Lehmann's bounds on three ¹A′ levels of Li₂H⁵⁺ (isosceles triangle with apex angle 90°, R = 2 bohr)

Two electrons move in the continuum around fixed nuclei: Li(1) and H are each a distance R from Li(2), at an angle of 90°, where R = 2. In atomic units Ĥ = h₁ + h₂ + 1/r₁₂, with h = −∇²/2 − 3/r_Li(1) − 3/r_Li(2) − 1/r_H. Energies omit the nuclear repulsion, 3/2 + 9/2 + 3/2.828 ≈ 7.061. The point group is Cs, with Li(1) at (1.18, 0, 0), Li(2) at (−0.76, −0.49, 0) and H at (−1.25, 1.46, 0). In the sector ¹A′ (totally symmetric), the levels are E₀ ≤ E₁ ≤ …, with each multiplet counted once. Enclose the lowest few together.

Energy bounds are rounded outwards (lower ones and ρ down, upper ones up), and certified gaps are rounded up. Heights above E₀ and their percentages come from the printed bounds.

The states of h below −1.67 are counted by the eigenvalues above 1 of its Birman–Schwinger kernel. Expanding that in 1518 Sturmians, with a bound on the rest, shows that eigenvalue number 16 is at most 0.978, so there are only 15: 11×a′ + 4×a″. Gaussian orbitals |i⟩ approximate those, and 7×a′ + 2×a″ more allow for correlation. Bounds on their residuals prove h ≥ Σ eᵢ|i⟩⟨i| − 1.67(1 − P), where P projects on all 24. These are the main ones used below, with their radius about the centre of charge, their mean inverse distance from each kind of centre (which shows where they sit) and their e:

orbital | √⟨r²⟩ | ⟨1/r_Li(1)⟩ | ⟨1/r_Li(2)⟩ | ⟨1/r_H⟩ | e
1a′ | 1.07 | 1.00 | 2.43 | 0.47 | −6.567
2a′ | 1.24 | 2.50 | 1.08 | 0.39 | −6.329
3a′ | 1.43 | 0.69 | 0.84 | 0.79 | −3.380
4a′ | 1.50 | 0.79 | 0.85 | 0.50 | −3.168

Without repulsion a configuration has its bare energy, the sum of its e. A state with an electron outside P is only known to lie above −6.567 − 1.67 = −8.237, a ceiling on every bound from these orbitals. Bazley's projection restores part of the repulsion: by Cauchy–Schwarz, 1/r₁₂ is at least the operator that is (Q r₁₂ Q)⁻¹ on a set Q of configurations and 0 elsewhere, so that replacement lowers every level.

Alone in Q, a configuration is lifted by 1/⟨r₁₂⟩, which is less than its true ⟨1/r₁₂⟩, while the others stay at their bare energies. The lowest few are:

sector | configuration | bare | ⟨r₁₂⟩ | bare + 1/⟨r₁₂⟩ | ⟨1/r₁₂⟩
¹A′ | (1a′)² | −6.567 − 6.567 = −13.134 | 1.150 | −12.26 | 1.40
¹A′ | 1a′ 2a′ | −6.567 − 6.329 = −12.896 | 1.163 | −12.04 | 1.42
¹A′ | (2a′)² | −6.329 − 6.329 = −12.658 | 1.181 | −11.81 | 1.44
¹A′ | 1a′ 3a′ | −6.567 − 3.380 = −9.947 | 1.667 | −9.35 | 0.815
¹A′ | 1a′ 4a′ | −6.567 − 3.168 = −9.735 | 1.562 | −9.09 | 0.876
¹A′ | 2a′ 3a′ | −6.329 − 3.380 = −9.709 | 1.864 | −9.17 | 0.717
¹A′ | 2a′ 4a′ | −6.329 − 3.168 = −9.497 | 1.711 | −8.91 | 0.807

That projection supplies a ρ ≤ Eₙ. Take the lowest n Ritz functions ψ of K correlated Gaussians, with upper bounds λ and residuals r = (Ĥ − λ)ψ. If their matrix of (Ĥ − x)(Ĥ − ρ) has k negative eigenvalues, then at least k levels lie between x and ρ, so Eₙ₋ₖ > x. That is Lehmann's bound. Even with half its kinetic energy, h is certified to stay above −12.9. So with T the electrons' kinetic energy and any s > 0, Ĥ + c ≥ (T + s)/2 for c = 25.8 + s/2. Dividing the product by Ĥ + c gives a weighted bound, in which (ρ + c)μ takes the place of ‖r‖² when x is near λ, for a certified μ ≥ 2⟨r|(T + s)⁻¹|r⟩. For comparison, "one by one" estimates the gap from applying that to single functions from the top down, each taking as its ρ the better of the result for the level above and Bazley's bound on it.

¹A′ has 18·19/2 (a′⊗a′) + 6·7/2 (a″⊗a″) = 192 configurations. With Q made from the lowest orbitals:

orbitals | size of Q | E₀ ≥ | E₁ ≥ | E₂ ≥ | E₃ ≥
1 | 1 | −12.896 | −12.658 | −12.265 | −9.947
2 | 3 | −12.441 | −11.646 | −11.375 | −9.947
3 | 6 | −12.441 | −11.624 | −11.363 | −9.735
4 | 10 | −12.436 | −11.612 | −11.342 | −9.343
6 | 16 | −12.432 | −11.602 | −11.341 | −9.338
9 | 31 | −12.429 | −11.585 | −11.316 | −9.333
15 | 76 | −12.428 | −11.573 | −11.303 | −9.314
19 | 120 | −12.422 | −11.547 | −11.273 | −9.308
24 | 192 | −12.416 | −11.448 | −11.178 | −9.293

Take n = 3, ρ = −9.293, s = 5 and c = 28.3. In brackets is each Ritz value's gap to its weighted lower bound, with both rounded outwards:

K | λ₀ | λ₁ | λ₂ | seconds
12 | −12.336 (0.787) | −11.210 (1.445) | −10.925 (1.659) | 0.4
24 | −12.378 (0.264) | −11.276 (0.289) | −10.999 (0.305) | 0.7
48 | −12.395 (0.027) | −11.289 (0.082) | −11.010 (0.046) | 1.8
96 | −12.3975 (0.0044) | −11.2934 (0.0066) | −11.0123 (0.0063) | 5.7
192 | −12.39776 (0.00040) | −11.29365 (0.00076) | −11.01251 (0.00078) | 20
384 | −12.397784 (0.000059) | −11.293685 (0.000100) | −11.01253 (0.00015) | 85

At K = 384, the certified gaps compare with the estimates from the matrix's diagonal alone:

level | ‖r‖²/(ρ − λ) | unweighted gap | μ(ρ + c)/(ρ − λ) | weighted gap | one by one
E₀ | 0.493/3.104784 ≈ 0.16 | 0.16 | 9.49×10⁻⁶·19.007/3.104784 ≈ 5.8×10⁻⁵ | 0.000059 | 0.00015
E₁ | 0.514/2.000685 ≈ 0.26 | 0.26 | 1.04×10⁻⁵·19.007/2.000685 ≈ 9.9×10⁻⁵ | 0.000100 | 0.00064
E₂ | 0.573/1.71953 ≈ 0.33 | 0.34 | 1.19×10⁻⁵·19.007/1.71953 ≈ 0.00013 | 0.00015 | 0.00013

level | leading configurations (uncertified) | best enclosure | height above E₀
E₀ | (1a′)² 48%, 1a′ 2a′ 30% | [−12.397843, −12.397784] | —
E₁ | (1a′)² 46%, 1a′ 2a′ 45% | [−11.293785, −11.293685] | [1.103999, 1.104158] (±0.0072%)
E₂ | (2a′)² 71%, 1a′ 2a′ 21% | [−11.01268, −11.01253] | [1.385104, 1.385313] (±0.0075%)